Anticommutation bounds for Ising bonds with mixed axes on a polyhedron of 4 triangles, 4 quadrilaterals and 4 pentagons

With Pauli matrices X, Y, Z on 14 sites, H is the sum of
−XᵢXⱼ on i–j = 1–2, 1–3, 1–10, 2–3, 2–9, 3–4, 3–5, 4–5, 4–11, 5–6, 6–7, 7–8, 7–14, 8–9, 8–14, 10–13, 11–12, 12–13, 12–14, 13–14
−3ZᵢZⱼ on i–j = 6–9, 6–11, 9–10, 10–11
Bound its lowest eigenvalue E₀.

Bounds, including those on the stars' eigenvalues, are rounded outwards (lower ones down, upper ones up). Percentages come from the printed bounds.

The 24 terms alone give E₀ ≥ −20×1 − 4×3 = −32. If strings P anticommute in pairs, (Σ cP)² = Σ c². Split H into such groups, and add up their minima:
  −X₁X₁₀ − 3Z₉Z₁₀ ≥ −√10
  −X₄X₁₁ − 3Z₁₀Z₁₁ ≥ −√10
  −X₅X₆ − 3Z₆Z₁₁ ≥ −√10
  −X₈X₉ − 3Z₆Z₉ ≥ −√10
  the 16 terms left, one by one, ≥ −16
So E₀ ≥ −16×1 − 4×√10 ≥ −28.650.

Halving some terms between two groups does better:
  −X₁X₁₀ − 1.5Z₁₀Z₁₁ ≥ −√3.25
  −X₂X₉ − 1.5Z₆Z₉ ≥ −√3.25
  −X₄X₁₁ − 1.5Z₁₀Z₁₁ ≥ −√3.25
  −X₅X₆ − 1.5Z₆Z₉ ≥ −√3.25
  −X₆X₇ − 1.5Z₆Z₁₁ ≥ −√3.25
  −X₈X₉ − 1.5Z₉Z₁₀ ≥ −√3.25
  −X₁₀X₁₃ − 1.5Z₉Z₁₀ ≥ −√3.25
  −X₁₁X₁₂ − 1.5Z₆Z₁₁ ≥ −√3.25
  the 12 terms left, one by one, ≥ −12
So E₀ ≥ −12×1 − 8×√3.25 ≥ −26.423.

Or split H into stars, each with half of each of one site's bonds. Their lowest eigenvalues are at least −1.5 for {1,2,4,5,7,8,12,13}, −2 for {3,14} and −3.163 for {6,9,10,11}, so E₀ ≥ −28.652.

From above, take a stabilizer state with X₁X₂ = X₁X₃ = X₃X₄ = X₃X₅ = X₇X₈ = X₇X₁₄ = X₁₂X₁₃ = X₁₂X₁₄ = Z₆Z₉ = Z₆Z₁₁ = Z₉Z₁₀ = +1. Then X₂X₃ = X₁X₂·X₁X₃ = +1, X₄X₅ = X₃X₄·X₃X₅ = +1, X₈X₁₄ = X₇X₈·X₇X₁₄ = +1, X₁₃X₁₄ = X₁₂X₁₃·X₁₂X₁₄ = +1 and Z₁₀Z₁₁ = Z₆Z₉·Z₆Z₁₁·Z₉Z₁₀ = +1. The other 8 terms average 0, as each anticommutes with one of these (X₁X₁₀ with Z₉Z₁₀, X₂X₉ with Z₆Z₉, X₄X₁₁ with Z₆Z₁₁, X₅X₆ with Z₆Z₉, X₆X₇ with Z₆Z₉, X₈X₉ with Z₆Z₉, X₁₀X₁₃ with Z₉Z₁₀, X₁₁X₁₂ with Z₆Z₁₁). So E₀ ≤ −4×3 − 12×1 = −24.

A Lanczos vector on 16,384 states certifies E₀ ≤ −25.52001. Relative to that upper bound, the groups are 3.5% off, the stars 12% and the stabilizer state 6.0%. A moment bound minimizes ⟨H⟩ requiring only ⟨O†O⟩ ≥ 0, for O in the span of 1 and:
  the 42 single Paulis (20 moments after symmetry): no gain over −32
  the 24 terms, knowing only which anticommute (Lovász): E₀ ≥ −26.423, 3.5% off
  the terms, with their true products (43 moments): E₀ ≥ −26.423, 3.5% off
  + all strings on a site or bond (94 moments, 0.1 s): E₀ ≥ −25.566, 0.18% off
  + products of touching terms (211 moments, 0.3 s): E₀ ≥ −25.5201, <0.001% off
  + products of any two terms (1009 moments, 8 s): E₀ ≥ −25.5201, <0.001% off

Uncertified means of each type of term:
term | Lovász | last relaxation | a ground state
XX | 0.822 | 0.766 | 0.766
ZZ | 0.832 | 0.849 | 0.849